Which of these steps are valid? Checking proposed lower bounds for the ⁵S° energy of V¹⁷⁺

In V¹⁷⁺, N = 6 electrons move around a fixed nucleus of charge Z = 23. In atomic units their nonrelativistic Hamiltonian is H = Σ h_i + Σ 1/r_ij, with h = −½∇² − Z/r and the second sum over the 15 pairs. We bound E, the lowest energy with total spin S = 2, orbital angular momentum L = 0 and odd parity, in the continuum and not just in a basis set. H conserves those and the z components of S and L, so we fix them all. States and levels of H always mean those of this sector. Working is shown rounded, but the final bounds have been verified in interval arithmetic from the exact integrals. Bounds on E are rounded outwards, and other bounds may be too. Some working uses unrounded values, so its last digits may not match, and a number printed as zero may only be small.

Shells and pairs
The levels of h are −Z²/2n², which is −264.5 for the K shell (1s) and −66.125 for the L shell (2s and 2p). Call everything orthogonal to them external, or X. There h ≥ −Z²/18 = −29.4. The lowest occupation of the shells is K²L⁴, with a one-electron energy of −(3/2)Z² = −793.5. Its only ⁵S° term comes from the configuration 1s² 2s 2p³. Call it Φ. Here are the hydrogenic pair states, with the mean number of pairs that Φ has in each.
pair | number | ⟨r₁₂⟩ | ⟨1/r₁₂⟩
1s² ¹S | 1 | 0.09511 | 14.38
1s2s ¹S | 1/2 | 0.2683 | 5.332
1s2s ³S | 3/2 | 0.2722 | 4.322
1s2p ¹P° | 3/2 | 0.2221 | 5.977
1s2p ³P° | 9/2 | 0.2340 | 5.192
2s² ¹S | 0 | 0.3680 | 3.459
2s2p ¹P° | 0 | 0.2925 | 4.402
2s2p ³P° | 3 | 0.3872 | 3.055
2p² ¹S | 0 | 0.2970 | 4.986
2p² ³P | 3 | 0.3139 | 3.773
2p² ¹D | 0 | 0.3071 | 4.259
The pairs 2s² ¹S and 2p² ¹S have the same symmetry. The element between them is 0.08207 for r₁₂.

The upper bound
Summed over the pairs, the repulsion is 14.38 + (1/2)·5.332 + (3/2)·4.322 + (3/2)·5.977 + (9/2)·5.192 + 3·3.055 + 3·3.773 = 76.3, so the hydrogenic state has the energy −717.2. With Z − q in place of Z in its orbitals, it has −(3/2)(Z² − q²) + 3.319(Z − q). That is least at q = 1.11, and gives E ≤ −718.9. Hydrogenic orbitals with the separate charges 22.6 for 1s, 21.5 for 2s and 20.4 for 2p, made orthogonal in order of n, give E ≤ −720.3.

A valid lower bound to start from
Bazley's inequality says that 1/r₁₂ ≥ Π(Π r₁₂ Π)⁻¹Π for any projector Π on pair states. For each pair we may choose Π according to where the other electrons are, since that commutes with everything that acts on the pair. Take Π to project on the KK, KL or LL pair states, whichever makes the number of K electrons 2. The resulting Hamiltonian conserves the occupation of the shells. With two K electrons, each pair within the K and L shells keeps a repulsion of 1/⟨r₁₂⟩. The exception is 2s² ¹S with 2p² ¹S, whose 2 × 2 matrix has to be inverted. That gives them 2.896 and 3.588, with −0.8000 between them. All other pairs keep nothing.

Φ keeps a repulsion of 10.51 + (1/2)·3.727 + (3/2)·3.673 + (3/2)·4.502 + (9/2)·4.274 + 3·2.582 + 3·3.186 = 61.2, which gives an energy of −732.3. Each other occupation that occurs in the sector has a floor under its energy.
occupation | one-electron energy ≥ | lowest term | repulsion kept | floor
K²L³X | −756.8 | 1s² 2s 2p² ⁴P | 43.6 | −713.2
K²L²X² | −720.0 | 1s² 2s 2p ³P° | 29.1 | −690.9
Of the remaining occupations that symmetry doesn't rule out, K²LX³ has the lowest floor, −665.4.
So −732.4 ≤ E ≤ −720.3. Here, as exercises, are some proposals for other steps that a proof might take. We set them knowing the answers, and any of them may be wrong on purpose. An operator inequality has to hold in every state, so one test function can refute it, but only an argument can confirm it.

Proposal 1
Give both ψ = 2p² ³P and the excited pair ψ′ = 2p3p ³P some repulsion, with 1/r₁₂ ≥ 2.88|ψ⟩⟨ψ| + 1.4|ψ′⟩⟨ψ′|.
Check: The mean distances are 0.3139 and 0.5855, whose inverses are 3.19 and 1.71, so each term would be valid alone. But the two states have the same symmetry, and r₁₂ has an element of size 0.0844 between them. The sum is valid exactly if the 2 × 2 matrix of r₁₂ is at most diag(1/2.88, 1/1.4). The diagonal margins are 0.0334 and 0.129, and their geometric mean, 0.0655, has to be at least that element. So the step is false. The second coefficient would have to come down to 1/(0.5855 + 0.0844²/0.0334) = 1.25.

Proposal 2
Use Onsager's inequality, Σ 1/r_ij ≥ Σ (w∗σ)(r_i) − ½∫σ(w∗σ) − Nw(0)/2 for any charge σ, with w(r) = (1 − r/0.392)/0.098 for r < 0.392, and 0 beyond.
Check: This w is at most 1/r. The argument also needs the w-energy of the electrons minus σ to be nonnegative, so the Fourier transform of w must be nonnegative. Its transform is a positive multiple of (2 − 2 cos u − u sin u)/u⁴, where u = 0.392k. That is negative at k = 19, so the argument is false.

Proposal 3
For the pair state ψ = 2s2p ³P°, use 1/r₁₂ ≥ w|ψ⟩⟨ψ| with w = ⟨1/r₁₂⟩⟨r₁₂⟩²/⟨r₁₂²⟩.
Check: Here w = 3.055·0.3872²/0.1701 = 2.69. The sharpest test is the function f = r₁₂ψ, for which the left side is ⟨f|1/r₁₂|f⟩ = ⟨r₁₂⟩ = 0.387 and the right side is w⟨r₁₂⟩² = 0.404. So the step is false. The most that ψ can keep this way is 1/0.3872 = 2.58.

Proposal 4
Raise the floor under external d electrons. Count the d orbitals χ with radial part r² exp(−9.2r) along with the K and L shells. Then every d orbital orthogonal to all of these has ⟨h⟩ ≥ −18.8.
Check: χ has the weight 0.944 in 3d, at −29.4, and 0.032 in 4d, at −16.5. The combination of those two that is orthogonal to χ has ⟨h⟩ = −(0.032·29.4 + 0.944·16.5)/0.976 = −17.0. In the other direction, an orbital orthogonal to χ has a weight of at most 1 − 0.944 in 3d, and the rest is at −16.5 or above. So ⟨h⟩ ≥ −17.3 is valid, and so is the step.

Proposal 5
Bound the repulsion from above by the kinetic energy, so as to control a term of the wrong sign. For singlet pairs such as 1s2s ¹S, use 1/r₁₂ ≤ 0.027(−½∇₁² − ½∇₂²) + 10.
Check: In that state the two sides are 5.33 and 18.9. The pair's kinetic energy is that of its centre of mass, which can be as small as we like, plus −∇² in the relative position. A singlet's relative motion has even angular momentum, at least l = 0. So we need the lowest such level of the hydrogenic operator −0.027∇² − 1/r, which is −1/(4·0.027) = −9.26, to be at least −10. The step is valid.

Proposal 6
For ψ = 1s2s ³S, start from Bazley's inequality for a higher power, 1/r₁₂² ≥ |ψ⟩⟨ψ|/⟨r₁₂²⟩, and take the square root of both sides.
Check: The two sides don't commute, but powers between 0 and 1 preserve inequalities between positive operators all the same (Löwner and Heinz). So the step is valid. With ⟨r₁₂²⟩ = 0.0851 it keeps 3.43, against 1/⟨r₁₂⟩ = 3.67.

Proposal 7
Sharpen Bazley's inequality for the KL and LL pairs of Φ, by letting a pair that leaves its shells attract with strength κ = 5. Those pairs now lose Δ = 11.3 of their repulsion, and the parts of ψ/r₁₂ that leave their shells have a total squared norm of σ² = 115. The Schur complement cuts the loss to 1/(1/Δ + κ/σ²) = 7.57. Since −713.2 − κ is still high enough, E ≥ −728.6.
Check: The inequality for each pair is right. But a state pays κ once for every pair whose removal leaves the same shells as removing one of those pairs from K²L⁴. The lowest floor after paying is that of K²L³X, which has five such pairs, and falls to −713.2 − 5·5 = −738.2. So the step is unproved, and that floor is all that it gives.